Boundary terms in a cluster bound for the Hubbard model on the square lattice at n = 1

Spin-½ electrons move on an infinite two-dimensional lattice. The bond vectors, in the lattice basis, are (1,0), (0,1). Each site has four bonds.

  H = −Σ_bonds t T_ij + Σ_sites (U/2) q_i²,

with T_ij = Σ_σ (c†_iσ c_jσ + h.c.) and q_i = n_i − 1. Here t = 1 and U = 5. There is n = 1 electron per site, and e is the ground-state energy per site.

Take the cluster 00 01 02 10 11, with sites numbered 1 to 5 in that order. Sites are named by position, so 10 is the site at (1,0). Which equalities between the means of equivalent operators raise its lower bound on e most, once the weights of H's own terms are optimized?

Bounds are rounded outwards (lower ones down, upper ones up). Gaps and percentages come from the printed numbers.

Averaging a ground state over the lattice's symmetries keeps its energy and gives equivalent terms equal means. So if a cluster operator h has the same total coefficient, for each type of term, as one cell of H, then e = ⟨h⟩, which is at least the lowest level λ of h over all sectors of particle number and Sᶻ. Particle–hole symmetry makes a chemical potential unnecessary. A cluster's means refer to the lowest state of h, or to a mixture if there are several. The cluster has the bonds 12 14 23 25 45. Equal weights give
  h = −0.4(T_12 + T_14 + T_23 + T_25 + T_45) + 0.5(q_1² + q_2² + q_3² + q_4² + q_5²),
and e ≥ −1.3628. The largest sector has 100 states. Some of the means that should agree are (uncertified)
  q_1² 0.222, q_2² 0.313, q_3² 0.233, q_4² 0.284, q_5² 0.222;
  T_12 0.677, T_14 1.083, T_23 1.482, T_25 0.677, T_45 1.083.
The optimized weights round to
  h = −1.06(T_12 + T_25)/2 − 0.74(T_14 + T_45)/2 − 0.2 T_23 + 0.63(q_1² + q_5²)/2 + 1.36 q_2² − 0.04 q_3² + 0.55 q_4².
With 0, 1, 2, … electrons the lowest levels are about 2.50, 0.68, −0.55, −0.98, −1.207, −1.206, −1.207, −0.98, −0.55, 0.68, 2.50. The proved minimum gives e ≥ −1.2066. A separate certificate, not shown, has less rounded coefficients, and its own minimum over all particle numbers gives −1.2061.

Upper bounds come from trial states. Uncorrelated sites, filled at random so as to minimize just the on-site terms, have energy 0. A Hartree–Fock state in a doubled cell (local spins up to 0.39, hardly any net spin) gives e ≤ −0.6818. Separate strips holding 7/8 of the bonds, in matrix-product states of bond dimension 120, give e ≤ −0.6628. A gap is the distance from a lower bound to −0.6818, relative to the energy 0.6818 gained over the uncorrelated sites.

If operators F and G are equivalent in the lattice, a multiple of F − G may be added to h, and the best one forces ⟨F⟩ = ⟨G⟩. We write S_i for the spin at i, X_ij = Σ_σ (c†_iσ c_jσ + h.c.)(n_i,−σ − ½), Y_ij = Σ_σ (c†_iσ c_jσ + h.c.)(n_i,−σ − n_j,−σ)² and S_ij = ½ c†_i σ c_j + h.c. (σ being the Pauli matrices). For the five types of operator whose means disagree most, among simple ones on up to three orbitals, imposing just the most violated relation gives
  S_4·S_15 − S_2·S_35, with mean 0.249: e ≥ −1.1898;
  X_51 − X_35, with mean 0.173: e ≥ −1.1805;
  q_5² T_23 − q_1² T_45, with mean 0.110: e ≥ −1.1882;
  Y_14 − Y_23, with mean 0.102: e ≥ −1.1979;
  S_3·S_24 − S_4·S_35, with mean 0.084: e ≥ −1.2041.
Each step below makes such trials and keeps the best, reoptimizing all coefficients. An arrow is a translation, and ~ another symmetry.
step | F | G | their sites | ⟨F⟩, ⟨G⟩ before | both after | lower bound | its rise as a share of the starting gap
1 | X_51 | X_35 | 11 00 ~ 02 11 | 0.183, 0.010 | 0.133 | −1.1805 | 4.9%
2 | X_15 | X_53 | 00 11 ~ 11 02 | 0.170, −0.013 | 0.098 | −1.1630 | 3.3%
3 | S_4·S_15 | S_2·S_35 | 10 00 11 ~ 01 02 11 | 0.011, −0.123 | −0.069 | −1.1557 | 1.4%
4 | S_5·S_24 | S_2·S_15 | 11 01 10 ~ 01 00 11 | −0.059, −0.124 | −0.103 | −1.1514 | 0.8%
5 | q_4² S_2·S_5 | q_5² S_2·S_3 | 10 01 11 ~ 11 01 02 | −0.028, −0.062 | −0.046 | −1.1458 | 1.1%
6 | q_1² q_4² | q_2² q_3² | 00 10 ~ 01 02 | 0.117, 0.094 | 0.101 | −1.1406 | 1.0%
7 | Y_25 | Y_45 | 01 11 ~ 10 11 | 0.751, 0.700 | 0.727 | −1.1380 | 0.5%
8 | Y_25 | Y_23 | 01 11 ~ 01 02 | 0.727, 0.701 | 0.712 | −1.1366 | 0.3%
9 | q_5² T_12 | q_4² T_12 | 11 00 01 ~ 10 00 01 | 0.196, 0.161 | 0.181 | −1.1344 | 0.4%
10 | S_1·S_24 | S_2·S_35 | 00 01 10 → 01 02 11 | −0.067, −0.095 | −0.095 | −1.1327 | 0.3%
11 | q_3² T_12 | q_1² T_23 | 02 00 01 ~ 00 01 02 | 0.290, 0.246 | 0.262 | −1.1315 | 0.2%
12 | S_3·S_24 | S_4·S_35 | 02 01 10 ~ 10 02 11 | 0.304, 0.262 | 0.289 | −1.1305 | 0.2%

At step 5 the largest mismatch, 0.088 between S_3·S_24 and S_4·S_35, would have gained 0.0025, against 0.0056 for the one kept.

Optimizing the weights of H's terms imposes 8 relations and gives −1.2061. Whole families, with P_ij = c†_i↑ c†_i↓ c_j↓ c_j↑ + h.c. and R_kij = c†_k↑ c†_k↓ (c_i↓ c_j↑ + c_j↓ c_i↑) + h.c., add to that:
family | more relations | lower bound | share of that gap closed
+ X_ij | 6 | −1.1601 | 8.8%
+ q_k² S_i·S_j | 18 | −1.1642 | 8.0%
+ q_k² T_ij | 12 | −1.1693 | 7.0%
+ S_k·S_ij | 6 | −1.1698 | 6.9%
+ P_ij | 6 | −1.1780 | 5.4%
+ R_kij | 6 | −1.1818 | 4.6%
+ q_i q_j | 6 | −1.1821 | 4.6%
+ S_i·S_j | 6 | −1.1824 | 4.5%
+ q_k T_ij | 6 | −1.1893 | 3.2%
+ q_i² q_j² | 6 | −1.1911 | 2.9%
+ Y_ij | 4 | −1.1962 | 1.9%
+ the families on up to two orbitals together | 34 | −1.1417 | 12%
+ the families on up to three orbitals together | 82 | −1.1153 | 17%
The first eight families' largest mismatches at the optimized weights are X_15 0.183 against X_35 0.010; q_3² S_4·S_5 −0.058 against q_4² S_2·S_3 −0.087; q_5² T_23 0.228 against q_1² T_45 0.118; S_4·S_15 −0.001 against S_2·S_35 −0.250; P_24 −0.014 against P_15 −0.050; R_124 0.185 against R_235 0.145; q_2 q_4 −0.014 against q_1 q_5 −0.050; S_1·S_5 0.146 against S_2·S_4 0.100.
The last row took 3 s from a warm start, and the twelve chosen relations reach 83% of its gain over their starting point.

The gap 0.4335 of the best bound splits among the terms of H by the difference of their uncertified means:
term | coefficient per site | mean in the bound | in the best trial state | part of the gap
q_i² | 2.5 | 0.25528 | 0.20154 | −0.134
T_ij | −2 | 0.87670 | 0.59286 | 0.568

Result: −1.1153 ≤ e ≤ −0.6818, a gap of 64%. The lower bound comes from adding the families on up to three orbitals together, by a separate certificate that is not shown.